Lehmann's bounds on three ¹Σ⁺ levels of two electrons on charges 5/2 and 5/4 at R = 0.6 bohr

Two electrons move in the continuum around fixed point charges: X(1) and X(2) are a distance R apart, where R = 0.6. In atomic units Ĥ = h₁ + h₂ + 1/r₁₂, with h = −∇²/2 − (5/2)/r_X(1) − (5/4)/r_X(2). Energies omit the Coulomb energy among the centres, (25/8)/0.6 ≈ 5.208. The point group is C∞v, of whose rotations about the z axis only multiples of 45° are used to sort the states. In the sector ¹Σ⁺ (totally symmetric), the levels are E₀ ≤ E₁ ≤ …, with each multiplet counted once. Enclose the lowest few together.

Energy bounds are rounded outwards (lower ones and ρ down, upper ones up), and certified gaps are rounded up. Heights above E₀ and their percentages come from the printed bounds.

The states of h below −0.37 are counted by the eigenvalues above 1 of its Birman–Schwinger kernel. Expanding that in 1300 Sturmians, with a bound on the rest, shows that eigenvalue number 31 is at most 0.894, so there are only 30: 10×σ + 6×π + 3×δ + φ. Gaussian orbitals |i⟩ approximate those, and 5×σ + 3×π + δ more allow for correlation. Bounds on their residuals prove h ≥ Σ eᵢ|i⟩⟨i| − 0.37(1 − P), where P projects on all 43. These are the main ones used below, with their radius about the centre of charge, their mean inverse distance from each kind of centre (which shows where they sit) and their e:

orbital | √⟨r²⟩ | ⟨1/r_X(1)⟩ | ⟨1/r_X(2)⟩ | e
1σ | 0.615 | 2.63 | 1.82 | −5.159
2σ | 1.30 | 1.10 | 1.25 | −1.988
3σ | 2.02 | 0.77 | 0.65 | −1.493
4σ | 3.3 | 0.46 | 0.49 | −0.841
5σ | 2.9 | 0.43 | 0.43 | −0.794
6σ | 4.3 | 0.36 | 0.33 | −0.700
7σ | 6.2 | 0.25 | 0.26 | −0.464

Without repulsion a configuration has its bare energy, the sum of its e. A state with an electron outside P is only known to lie above −5.159 − 0.37 = −5.529, a ceiling on every bound from these orbitals. Bazley's projection restores part of the repulsion: by Cauchy–Schwarz, 1/r₁₂ is at least the operator that is (Q r₁₂ Q)⁻¹ on a set Q of configurations and 0 elsewhere, so that replacement lowers every level.

Alone in Q, a configuration is lifted by 1/⟨r₁₂⟩, which is less than its true ⟨1/r₁₂⟩, while the others stay at their bare energies. The lowest few are:

sector | configuration | bare | ⟨r₁₂⟩ | bare + 1/⟨r₁₂⟩ | ⟨1/r₁₂⟩
¹Σ⁺ | (1σ)² | −5.159 − 5.159 = −10.318 | 0.7789 | −9.03 | 1.72
¹Σ⁺ | 1σ 2σ | −5.159 − 1.988 = −7.147 | 1.219 | −6.33 | 1.14
¹Σ⁺ | 1σ 3σ | −5.159 − 1.493 = −6.652 | 1.933 | −6.13 | 0.725
¹Σ⁺ | 1σ 4σ | −5.159 − 0.841 = −6.000 | 3.156 | −5.68 | 0.455
¹Σ⁺ | 1σ 5σ | −5.159 − 0.794 = −5.953 | 2.803 | −5.60 | 0.429
¹Σ⁺ | 1σ 6σ | −5.159 − 0.700 = −5.859 | 4.037 | −5.61 | 0.348
¹Σ⁺ | 1σ 7σ | −5.159 − 0.464 = −5.623 | 5.860 | −5.45 | 0.248

That projection supplies a ρ ≤ Eₙ. Take the lowest n Ritz functions ψ of K correlated Gaussians, with upper bounds λ and residuals r = (Ĥ − λ)ψ. If their matrix of (Ĥ − x)(Ĥ − ρ) has k negative eigenvalues, then at least k levels lie between x and ρ, so Eₙ₋ₖ > x. That is Lehmann's bound. Even with half its kinetic energy, h is certified to stay above −8.6. So with T the electrons' kinetic energy and any s > 0, Ĥ + c ≥ (T + s)/2 for c = 17.2 + s/2. Dividing the product by Ĥ + c gives a weighted bound, in which (ρ + c)μ takes the place of ‖r‖² when x is near λ, for a certified μ ≥ 2⟨r|(T + s)⁻¹|r⟩. For comparison, "one by one" estimates the gap from applying that to single functions from the top down, each taking as its ρ the better of the result for the level above and Bazley's bound on it.

¹Σ⁺ has 15·16/2 (σ⊗σ) + 9·10/2 (π⊗π) + 4·5/2 (δ⊗δ) + 1·2/2 (φ⊗φ) = 176 configurations. With Q made from the lowest orbitals:

orbitals | size of Q | E₀ ≥ | E₁ ≥ | E₂ ≥ | E₃ ≥
1 | 1 | −9.035 | −7.147 | −6.652 | −6.000
2 | 3 | −9.021 | −6.652 | −6.321 | −6.000
4 | 4 | −9.015 | −6.652 | −6.320 | −6.000
5 | 7 | −8.986 | −6.321 | −6.102 | −6.000
7 | 16 | −8.982 | −6.300 | −6.102 | −5.859
13 | 22 | −8.980 | −6.298 | −6.101 | −5.859
17 | 52 | −8.971 | −6.291 | −6.088 | −5.642
30 | 83 | −8.967 | −6.291 | −6.084 | −5.642
36 | 117 | −8.928 | −6.267 | −6.064 | −5.630
43 | 176 | −8.796 | −6.213 | −6.031 | −5.613

Take n = 3, ρ = −5.613, s = 5 and c = 19.7. In brackets is each Ritz value's gap to its weighted lower bound, with both rounded outwards:

K | λ₀ | λ₁ | λ₂ | seconds
12 | −8.670 (1.718) | −6.086 (3.457) | −5.927 (3.222) | 0.6
24 | −8.708 (0.137) | −6.155 (1.289) | −5.999 (0.907) | 1.2
48 | −8.719 (0.024) | −6.180 (0.195) | −6.014 (0.124) | 2.8
96 | −8.7212 (0.0024) | −6.183 (0.018) | −6.016 (0.016) | 6.8
192 | −8.72146 (0.00016) | −6.1837 (0.0016) | −6.0166 (0.0015) | 22
384 | −8.721474 (0.000015) | −6.18379 (0.00018) | −6.01667 (0.00016) | 89

At K = 384, the certified gaps compare with the estimates from the matrix's diagonal alone:

level | ‖r‖²/(ρ − λ) | unweighted gap | μ(ρ + c)/(ρ − λ) | weighted gap | one by one
E₀ | 0.259/3.108474 ≈ 0.083 | 0.084 | 3.00×10⁻⁶·14.087/3.108474 ≈ 1.4×10⁻⁵ | 0.000015 | 1.6×10⁻⁵
E₁ | 0.253/0.57079 ≈ 0.44 | 0.46 | 6.57×10⁻⁶·14.087/0.57079 ≈ 0.00016 | 0.00018 | 0.00054
E₂ | 0.245/0.40367 ≈ 0.61 | 0.60 | 4.27×10⁻⁶·14.087/0.40367 ≈ 0.00015 | 0.00016 | 0.00015

level | leading configurations (uncertified) | best enclosure | height above E₀
E₀ | (1σ)² 97% | [−8.721489, −8.721474] | —
E₁ | 1σ 2σ 86%, 1σ 4σ 11% | [−6.18397, −6.18379] | [2.537504, 2.537699] (±0.0038%)
E₂ | 1σ 3σ 87%, 1σ 6σ 9% | [−6.01683, −6.01667] | [2.704644, 2.704819] (±0.0032%)